Order of two Bloch levels at k = (0, 1, 0) in a base-centred orthorhombic lattice with space group Cmce

A particle in the infinite continuum has H = −∇² + V, with

V = −2.5 C₁ + 1.5 C₂ + 1.5 C₃
C₁ = cos x cos y cos z
C₂ = cos 2y
C₃ = sin 2y sin z

The coordinates are the phases bᵢ·r of the conventional cell's reciprocal basis, so ∇² = ∂x² + 0.75∂y² + 1.25∂z², with energies in units of ħ²b₁²/2m. Reciprocal vectors G = (h, j, l) have integer entries with h + j even, and |G|² = h² + 0.75j² + 1.25l².

At Bloch vector k = (0, 1, 0), sector A is even under (x, y, z) → (−x, y, z), (x + π, −y, z + π) and (−x + π, y, −z + π). Sector B is even under (−x, y, z) and (−x + π, y, −z + π), and odd under (x + π, −y, z + π). Bound their lowest levels, E_A and E_B, and Δ = E_B − E_A.

Bounds are rounded outwards (lower ones down, upper ones up). Percentages, and bounds on Δ for this V, come from the printed numbers.

Term by term V ≥ −(2.5×1 + 1.5×1 + 1.5×1) = −5.5, and subdividing the cell proves V ≥ v = −2.56.

Sector A has symmetrized waves of kinetic energy 0.75, 2, 2.25, …, of which ten are needed.

function | kinetic energy t | mean square
f₁ = cos y | 0.75 | 1/2
f₂ = sin y sin z | 2 | 1/4
f₃ = cos x cos z | 2.25 | 1/4
f₄ = cos 2x cos y | 4.75 | 1/4
f₅ = cos x cos 2y cos z | 5.25 | 1/8
f₆ = cos y cos 2z | 5.75 | 1/4
f₇ = cos 3y | 6.75 | 1/2
f₈ = sin 3y sin z | 8 | 1/4
f₉ = cos x sin 2y sin 2z | 9 | 1/8
f₁₀ = cos 2x cos y cos 2z | 9.75 | 1/8

C₁f₁ = (1/2) f₃ + (1/2) f₅
C₂f₁ = (1/2) f₁ + (1/2) f₇
C₃f₁ = (1/2) f₂ + (1/2) f₈
Vf₁ = 0.75 f₁ + 0.75 f₂ − 1.25 f₃ − 1.25 f₅ + 0.75 f₇ + 0.75 f₈
C₁f₃ = (1/4) f₁ + (1/4) f₄ + (1/4) f₆ + (1/4) f₁₀
C₂f₃ = f₅
C₃f₃ = (1/2) f₉
Vf₃ = −0.625 f₁ − 0.625 f₄ + 1.5 f₅ − 0.625 f₆ + 0.75 f₉ − 0.625 f₁₀

So f₁ has energy θ = 0.75 + 0.75 = 1.5, and squared couplings (after normalization) w₂ = 0.75²/2 = 0.28125, w₃ = 1.25²/2 = 0.78125, w₅ = 1.25²/4 = 0.390625, w₇ = 0.75² = 0.5625 and w₈ = 0.75²/2 = 0.28125. Orthogonal to f₁ and f₃, H ≥ t + v ≥ 2 − 2.56 = −0.56. So E = −0.73 is a lower bound if the Schur complement of H − E on f₁ and f₃ is nonnegative. Each other function lowers that by at most the product of its couplings over t + v − E, which leaves 1/2 × [[a, b], [b, c]], with
a = 2.23 − 0.28125/0.17 − 0.390625/3.42 − 0.5625/4.92 − 0.28125/6.17 ≥ 0.301
c = 1.49 − 0.1953125/2.92 − 0.5625/3.42 − 0.1953125/3.92 − 0.140625/7.17 − (25/256)/7.92 ≥ 1.176
|b| = |−0.625 + 0.46875/3.42| ≤ 0.488
As a > 0 and ac ≥ b², E_A ≥ −0.73. From above, f₁ + u f₃ has energy (1.5 − 1.25 u + 1.125 u²)/(1 + 0.5 u²), and u = 0.94 gives E_A ≤ 0.92.

Sector B starts at t = 0.75, 2, 4.75, …, of which nine are needed.

function | t | mean square
g₁ = sin y | 0.75 | 1/2
g₂ = cos y sin z | 2 | 1/4
g₃ = cos x sin 2y cos z | 5.25 | 1/8
g₄ = sin y cos 2z | 5.75 | 1/4
g₅ = cos x sin 2z | 6 | 1/4
g₆ = sin 3y | 6.75 | 1/2
g₇ = cos 3y sin z | 8 | 1/4
g₈ = cos x cos 2y sin 2z | 9 | 1/8
g₉ = sin 3y cos 2z | 11.75 | 1/4

C₁g₁ = (1/2) g₃
C₂g₁ = −(1/2) g₁ + (1/2) g₆
C₃g₁ = (1/2) g₂ − (1/2) g₇
Vg₁ = −0.75 g₁ + 0.75 g₂ − 1.25 g₃ + 0.75 g₆ − 0.75 g₇
C₁g₂ = (1/4) g₅ + (1/4) g₈
C₂g₂ = (1/2) g₂ + (1/2) g₇
C₃g₂ = (1/4) g₁ − (1/4) g₄ + (1/4) g₆ − (1/4) g₉
Vg₂ = 0.375 g₁ + 0.75 g₂ − 0.375 g₄ − 0.625 g₅ + 0.375 g₆ + 0.75 g₇ − 0.625 g₈ − 0.375 g₉

Here θ = 0.75 − 0.75 = 0, and w₂ = 0.75²/2 = 0.28125, w₃ = 1.25²/4 = 0.390625, w₆ = 0.75² = 0.5625 and w₇ = 0.75²/2 = 0.28125. Keeping g₁ and g₂, with E = −0.392 below 4.75 − 2.56:
a = 0.392 − 0.390625/3.082 − 0.5625/4.582 − 0.28125/5.832 ≥ 0.0942
c = 1.571 − 0.0703125/3.582 − 0.1953125/3.832 − 0.140625/4.582 − 0.28125/5.832 − (25/256)/6.832 − 0.0703125/9.582 ≥ 1.3998
|b| = |0.375 − 0.28125/4.582 + 0.28125/5.832| ≤ 0.3619
As a > 0 and ac ≥ b², E_B ≥ −0.392. From above, g₁ + u g₂ has energy (0.75 u + 1.375 u²)/(1 + 0.5 u²), and u = −0.26 gives E_B ≤ −0.098.

So far −1.312 ≤ Δ ≤ 0.632, which leaves the order open. Now let P project on a sector's n functions of least kinetic energy, listed above or not. Ritz's upper bound ignores the rest. Schur's lower bound keeps the couplings to them, but lowers V to −2.56 among them. Aronszajn's lowers W = V + 2.56 ≥ 0 to WP(PWP)⁻¹PW, and also bounds the second level, which Temple's inequality needs.

sector | n | Ritz (upper) | Schur | Aronszajn | Temple | (upper − best lower)/splitting | time
A | 1 | 1.50 | −0.91 | −0.65 | no bound | 302% | 4 ms
A | 3 | 0.60 | 0.33 | 0.36 | −1.50 | 34% | 4 ms
A | 7 | 0.59 | 0.35 | 0.38 | −0.89 | 30% | 4 ms
A | 16 | 0.4390 | 0.4367 | 0.4368 | 0.4032 | 0.31% | 4 ms
A | 36 | 0.437153 | 0.437087 | 0.437089 | 0.435524 | 0.0090% | 6 ms
A | 80 | 0.43709535 | 0.43709529 | 0.43709529 | 0.43709312 | 8.4×10⁻⁶% | 13 ms
B | 1 | 0.00 | −0.97 | −0.81 | −16.10 | 114% | 4 ms
B | 3 | −0.09 | −0.40 | −0.35 | −0.66 | 37% | 4 ms
B | 7 | −0.17 | −0.33 | −0.31 | −0.48 | 20% | 4 ms
B | 16 | −0.2723 | −0.2749 | −0.2748 | −0.2850 | 0.35% | 9 ms
B | 36 | −0.274379 | −0.274420 | −0.274419 | −0.274704 | 0.0056% | 15 ms
B | 80 | −0.27441501 | −0.27441521 | −0.27441521 | −0.27441765 | 2.8×10⁻⁵% | 35 ms

Hence −0.71151056 ≤ Δ ≤ −0.71151030, and B is lower. Among all the levels at this k (uncertified), E_A is band 3 and E_B is band 1.

First-order perturbation theory gives Δ = −1.5. Second order gives 1.5 − 0.28125/1.25 − 0.78125/1.5 − 0.390625/4.5 − 0.5625/6 − 0.28125/7.25 ≈ 0.535 for A, which is provably too high, by about 14% of |Δ|. For B it gives 0 − 0.28125/1.25 − 0.390625/4.5 − 0.5625/6 − 0.28125/7.25 ≈ −0.444, which is provably too low, by about 24% of |Δ|.

By Hellmann–Feynman, ⟨C⟩ is a level's slope in that term's amplitude. The means in the converged states are uncertified, and the last column is proved.

term | mean in f₁ | in state A | in g₁ | in state B | Δ without the term
C₁ | 0 | 0.21 | 0 | 0.05 | [−0.882, −0.881]
C₂ | 1/2 | −0.03 | −1/2 | −0.55 | [0.342, 0.343]
C₃ | 0 | −0.36 | 0 | −0.17 | [−0.936, −0.935]

Removing C₂ reverses the order.